A donor at the centre of a square quantum well in a magnetic field

An electron between hard walls at z = 0 and 0.25 has H = ½(p + A)² − 1/r, with r measured from z = 0.125 on the axis, and A = 2.5(−y, x), in effective atomic units. In the continuum, enclose E, the lowest level with L_z = 0 that is even about the midplane, measured from 8π² + 2.5.

Bounds are rounded outwards (lower ones down, upper ones up), with the costs Δ rounded down, and θ and the lowest K up. Percentages come from the printed bounds, and the one after “at most” is rounded up.

With ρ the distance in the plane, 1/r ≤ 1/ρ, and dropping the diamagnetic term gives the two-dimensional level n = 1/2, E ≥ −2 − 2.5, the last term being B(L_z − 1)/2.

Subband n is sin(nπz/0.25). The next six subbands of even parity, 3, 5, 7, 9, 11 and 13, cost 8, 24, 48, 80, 120 and 168 times 8π² more than the lowest, or at least Δ = 631, 1894, 3789, 6316, 9474 and 13264. Hydrogen's ground state and the diamagnetic inequality give ⟨1/r⟩ ≤ √(2⟨K⟩) for the whole kinetic energy K. The ratio of that bound to K's excess over the threshold falls as K grows. So in the higher subbands it is greatest at their lowest K, about 714, where it's √1428/631 ≤ θ = 0.06. So 0.94Δ is left after the attraction. Let V(ρ) be the elements of 1/r from the lowest subband, with V₁ the diagonal one. Keeping that subband alone, the planar well of depth V₁ bounds E from above. Completing a square with each higher subband's remaining cost gives the deeper well W = V₁ + ΣV²/(0.94Δ), which bounds it from below. The table shows three of the V. Its W sums five, unrounded, and charges the rest of the variance to the sixth Δ.
ρ | 1/ρ | V₁ | V to 3 | V to 5 | V to 7 | variance of 1/r | W | 1.04/ρ − 0.41 + 3.125ρ²
0.01 | 100 | 38.6 | −20 | 12 | −8.2 | 680 | 39.4 | 104
0.02 | 50.0 | 28.2 | −11 | 4.9 | −2.6 | 160 | 28.4 | 51.6
0.03 | 33.3 | 22.5 | −6.9 | 2.3 | −0.97 | 54 | 22.6 | 34.3
0.05 | 20.0 | 16.0 | −3.2 | 0.53 | −0.17 | 11 | 16.1 | 20.4
0.08 | 12.5 | 11.1 | −1.3 | 0.033 | −0.034 | 1.7 | 11.2 | 12.6
0.1 | 10.0 | 9.23 | −0.78 | −0.022 | −0.021 | 0.61 | 9.23 | 10.0
0.2 | 5.00 | 4.88 | −0.13 | −0.017 | −0.0060 | 0.017 | 4.88 | 4.92
0.4 | 2.50 | 2.48 | −0.018 | −0.0031 | −0.0011 | 3.3e-4 | 2.48 | 2.69
0.6 | 1.67 | 1.66 | −0.0054 | −9.7e-4 | −3.4e-4 | 3.0e-5 | 1.66 | 2.45
1 | 1.00 | 0.999 | −0.0012 | −2.2e-4 | −7.5e-5 | 1.4e-6 | 0.999 | 3.76
The last column is proved to exceed W, so E ≥ −2.5 + 0.41 − 1.04²/(2·0.5²) ≥ −4.26. The mean squared separation along z is 0.0625·(1/12 − 0.5/π²) ≈ 0.00204, so far out V₁ ≈ 1/ρ − 0.00102/ρ³.

Fine staircases put V₁'s level between −3.20634 and −3.20115, so E ≤ −3.20115. All the V² add up to the variance of 1/r in the lowest subband, so W's sum can stop after a few terms, with the remainder charged to the next Δ:
terms | next Δ | lower | gap/binding | seconds
0 | 631 | −3.21174 | 0.33% | 0.5
1 | 1894 | −3.21008 | 0.28% | 0.4
2 | 3789 | −3.20980 | 0.27% | 0.4
3 | 6316 | −3.20972 | 0.27% | 0.4
5 | 13264 | −3.20967 | 0.27% | 0.5
So one subband misses at most 0.27% of the binding energy, which is taken at the upper bound. The staircases' own error is 61% of the last gap.

The one-subband state has ⟨ρ⟩ ≈ 0.408 and ⟨V₁⟩ ≈ 3.85, and ⟨V²⟩/Δ is 1.7/631 ≈ 0.0027 for 3, 0.48/1894 ≈ 2.5e-4 for 5, 0.25/3789 ≈ 6.6e-5 for 7, 0.14/6316 ≈ 2.2e-5 for 9 and 0.096/9474 ≈ 1.0e-5 for 11 (uncertified).

Scaling the whole geometry, with each E measured from its own subband:
width | θ | lower | upper | gap/binding
0.075 | 0.018 | −3.52844 | −3.52560 | 0.081%
0.15 | 0.036 | −3.37520 | −3.37013 | 0.15%
0.2 | 0.048 | −3.28803 | −3.28130 | 0.21%
0.25 | 0.06 | −3.20967 | −3.20115 | 0.27%
0.3 | 0.072 | −3.1385 | −3.1279 | 0.34%